Six spin-polarized fermions on Haldane's sphere at 2l = 9 with dipolar repulsion

N = 6 spin-polarized fermions share the 10 orbitals of one Landau level on a sphere, a finite shell with l = 9/2. That is one flux quantum below the value 2l = 2 N − 2 of the composite-fermion liquid ν = 1/2 state. With n_m the number of pairs of angular momentum 2l − m (m odd), and Haldane's pseudopotentials V_m as coefficients,
H = 2.8726 n₁ + 0.4296 n₃ + 0.2305 n₅ + 0.1719 n₇ + 0.1541 n₉.
These are the rounded values for 10/r³ in the n = 0 Landau level, with r the chord in magnetic lengths ℓ and radius √(9/2). There is no neutralizing background. Bound the ground-state energy E.

Bounds are rounded outwards (lower ones down, upper ones up), and the certificate's constant down. Gaps come from the printed numbers.

The 5 numbers n_m ≥ 0 sum to 15. Spread evenly over the pair states they give 19.169, the mean energy of all 210 states. The occupations 1100011110 of the L_z orbitals give E ≤ 16.209. An unrestricted determinant (60 ms) gives E ≤ 15.610. The best vector in 18 occupation states (10 ms) gives E ≤ 13.648. Gaps to the best upper bound are given as shares of the 5.521 gained below that mean.

Minimizing ⟨H⟩ over mean n_m, under conditions that every state obeys, bounds E from below. The rank-k density multipole has the square G_k = 6 + 2 Σ R_k(m) n_m ≥ 0, where the 6j symbol in R_k(m) = 10(−1)^m{9/2 9/2 9−m; 9/2 9/2 k} makes it a polynomial in x = (9 − m)(10 − m)/49.5 − 1: R₁ = x, R₂ = (99 x² + 2 x − 33)/64. The four holes form h_m = n_m − (1/5) w_m ≥ 0 pairs in a channel of w_m states, so n₁ ≥ 17/5, n₃ ≥ 13/5, n₅ ≥ 9/5 and so on.
With G₁ alone, the minimum 6.118 has n₃ = 147/11 and n₅ = 18/11, where R₁ ≈ −0.152, −0.596 and G₁ = 0. Dually, with rounded multipliers, every V_m ≥ 0.4974 + 0.4480 R₁, and Σ R_k n_m ≥ −3, so E ≥ 15·0.4974 − 3·0.4480 ≥ 6.117.
With G₁ and G₂ alone, the minimum 11.149 has n₁ = 2.2, n₃ = 363/35 and n₉ = 17/7, where R₂ ≈ −0.182, −0.485, 1.000 and G₁ = G₂ = 0. Dually, again with rounded multipliers, every V_m ≥ 1.7141 + 3.2073 R₁ + 1.6472 R₂, so E ≥ 15·1.7141 − 3·4.8545 ≥ 11.148.
With G₁, …, G₅ alone, the minimum 11.375 has n₁ = 104/45, n₃ = 451/45, n₇ = 10/9 and n₉ = 14/9, where R₅ ≈ −0.238, −0.121, 0.288, −1.000 and G₁ = G₂ = G₅ = 0.
With G₁, …, G₆ alone, the minimum 11.551 has n₁ ≈ 2.40, n₃ ≈ 9.64, n₅ ≈ 0.553, n₇ = 15/17 and n₉ ≈ 1.53, where R₆ ≈ −0.087, −0.425, 0.382, −0.485, 1.000 and G₁ = G₂ = G₅ = G₆ = 0.
Each row gives the bound, and the multipole that its minimum violates most, both from unrounded n_m.
conditions | E ≥ | gap | worst multipole | time
G_k, k ≤ 1 | 6.118 | 136% | G₂ = −6.9 | <1 ms
G_k, k ≤ 2 | 11.149 | 45% | G₇ = −4.9 | <1 ms
G_k, k ≤ 3 | 11.149 | 45% | G₇ = −4.9 | <1 ms
G_k, k ≤ 4 | 11.149 | 45% | G₇ = −4.9 | <1 ms
G_k, k ≤ 5 | 11.375 | 41% | G₇ = −1.9 | <1 ms
G_k, k ≤ 6 | 11.551 | 38% | G₇ = −2.1 | <1 ms
G_k, k ≤ 8 | 12.205 | 26% | all ≥ 0 | <1 ms
all G_k, holes | 13.590 | 1.1% | all ≥ 0 | 1 ms

A rounded certificate for the full linear program subtracts
0.224 G₁ + 2.1715 h₁ + 0.0681 h₇ + 0.1046 h₉
from H, leaving the constant 6.12812 and pair energies ≥ 0.49746. So E ≥ 15·0.49746 + 6.12812 ≥ 13.590. The best trial state's excess of 0.058 over that sits, by unrounded values, in h₇ (55%) and h₉ (42%), with the other 3% in smaller terms.

For cubic O, O†O + OO† has no three-body part, so it constrains the n_m too. Its positivity for O = a†a†a† (T1: 9 blocks up to 2×2, 20 ms) gives 13.614 (gap 0.62%). Adding O = a†a†a (T2: 13 blocks up to 5×5, 40 ms) gives 13.634 (gap 0.25%). In all, 13.634 ≤ E ≤ 13.648, with the lower bound from the run with T2, whose own certificate isn't printed.

The mean n_m at each optimum, and the structure factor from all the unrounded n_m (uncertified):
m | x | spread evenly | linear program | + T1, T2 | best trial
1 | 0.45 | 5.67 | 3.40 | 3.40 | 3.40
3 | −0.15 | 4.33 | 6.15 | 6.55 | 6.65
5 | −0.60 | 3.00 | 4.25 | 3.28 | 3.05
7 | −0.88 | 1.67 | 1.00 | 1.42 | 1.46
9 | −1.00 | 0.33 | 0.20 | 0.35 | 0.43
G_k/6 for k = 1, …, 9, linear program: 0, 0.11, 1.22, 0.78, 0.54, 0.48, 0.12, 0.21, 0.55.
+ T1, T2: 0.00, 0.18, 1.01, 1.02, 0.51, 0.28, 0.18, 0.36, 0.46.
Best trial: 0.00, 0.20, 0.96, 1.09, 0.48, 0.26, 0.17, 0.42, 0.44.

Adding ⟨H⟩ ≤ 13.649 (just above the upper bound) and extremizing each quantity proves that every ground state has 3.40 ≤ ⟨n₁⟩ ≤ 3.41, 6.51 ≤ ⟨n₃⟩ ≤ 6.68, 6.01 ≤ ⟨G₄⟩ ≤ 6.66 and G₁ ≤ 0.0405. As L(L + 1) = 24.75 G₁, its angular momentum is L = 0, out of a possible 12.